7 repelling beads joined by 10 springs

Classical beads a to g move in a plane. Each of the springs ab, ad, ae, bc, bf, cd, cg, de, df, ef has the energy r²/2, and each of the 21 pairs of beads adds −ln r, r being their distance. Springs can cross. Enclose the lowest energy E₀.

Bounds are rounded outwards (lower ones down, upper ones up), the best c down, and energies in other dimensions up. Unless stated otherwise, gaps come from the printed bounds.

For any w > 0, −ln r ≥ m(w) − wr²/2 with m = (1 + ln w)/2, and equality at w = 1/r². Giving each pair a weight w leaves Σ m(w) plus a quadratic form in the positions, with the matrix Ω = L − L(w), where L is the springs' graph Laplacian and L(w) that of the weights. So Ω ⪰ 0 proves E₀ ≥ Σ m(w).

Equal weights. The degrees are 3, 3, 3, 4, 3, 3, 1, and det(λ − L) = λ(λ − 3)(λ⁵ − 17λ⁴ + 108λ³ − 314λ² + 401λ − 161). Its lowest nonzero root, 0.7107, must cover the eigenvalue 7w of L(w), so w = 0.1015 (rounded down) and E₀ ≥ −13.53.

Paths. There are 10, 8, 3 pairs at graph distances D = 1, 2, 3. Try w = c/D². By Cauchy–Schwarz a pair's r² is at most D times the sum of r² along a shortest path, so it loads each spring there by c/D, shared equally among such paths. The loads, divided by c, are
cd: 1 + (10/3)/2 + 2/3 = 3.3333
cg: 1 + 2/2 + 3/3 = 3
bc: 1 + (7/3)/2 + 1/3 = 2.5
ab bf: 1 + (5/3)/2 + (1/2)/3 = 2
de: 1 + 1/2 + 1/3 = 1.8333
ad df: 1 + (7/6)/2 + (1/2)/3 = 1.75
ae ef: 1 + (5/6)/2 = 1.4167
Loads up to 1 keep Ω ⪰ 0, so c ≈ 0.3000. The unrounded c gives m ≈ −0.1020, −0.7951, −1.2006 and E₀ ≥ −10.99. Testing Ω directly allows c = 0.3976, for −8.03.

Free weights. E is convex in the Gram matrix of the beads, so its minimum in 6 dimensions is easy to find, and its unrounded distances give the best w, here rounded down.
pairs | D | r | w | m | r in 2D
ab bf | 1 | 1.471 | 0.461 | 0.1128 | 1.61
ad df | 1 | 1.167 | 0.734 | 0.3454 | 0.97
ae ef | 1 | 1.175 | 0.724 | 0.3385 | 1.19
bc | 1 | 1.565 | 0.408 | 0.0518 | 1.26
cd | 1 | 1.974 | 0.256 | −0.1813 | 2.19
cg | 1 | 1.778 | 0.316 | −0.0760 | 1.78
de | 1 | 1.296 | 0.595 | 0.2404 | 1.25
ac cf | 2 | 2.641 | 0.143 | −0.4725 | 2.76
af | 2 | 1.504 | 0.441 | 0.0906 | 1.73
bd | 2 | 1.312 | 0.58 | 0.2276 | 0.93
be | 2 | 2.149 | 0.216 | −0.2662 | 2.18
bg | 2 | 3.267 | 0.0937 | −0.6838 | 3.03
ce | 2 | 3.237 | 0.0954 | −0.6748 | 3.44
dg | 2 | 3.710 | 0.0726 | −0.8114 | 3.96
ag fg | 3 | 4.375 | 0.0522 | −0.9763 | 4.48
eg | 3 | 4.996 | 0.04 | −1.1094 | 5.21
Ω has the diagonal 0.445, 0.78, 1.639, 1.028, 0.606, 0.445, 0.373, and exact elimination finds only the positive pivots 0.445, 0.127, 0.214, 0.178, 0.004, 0.0007. So E₀ ≥ −4.50. Weights of 14 digits (<0.01 s) give −4.49, and with the best of 150 descents in 2D,
−4.49 ≤ E₀ ≤ −4.20.

Relative to the spring energy, which the virial theorem fixes at 10.5, the gap is 89% with equal weights, 65% with paths, 36% with the best c and 2.8% with free weights. The relaxed optimum spans 3 dimensions (numerically), with Σx² = 18.1, 1.13, 0.986 along its principal axes. The trial has Σx² = 19.8, 1.50. Of the gap, from unrounded values, 1.3% is the quadratic form Ω, and the tangents lose 98.7%, led by the rows of bd (35.1%), ad (22.3%) and bc (14.9%). The best energies found in 1D (−2.67) and in 3D (−4.48) obey the same bound.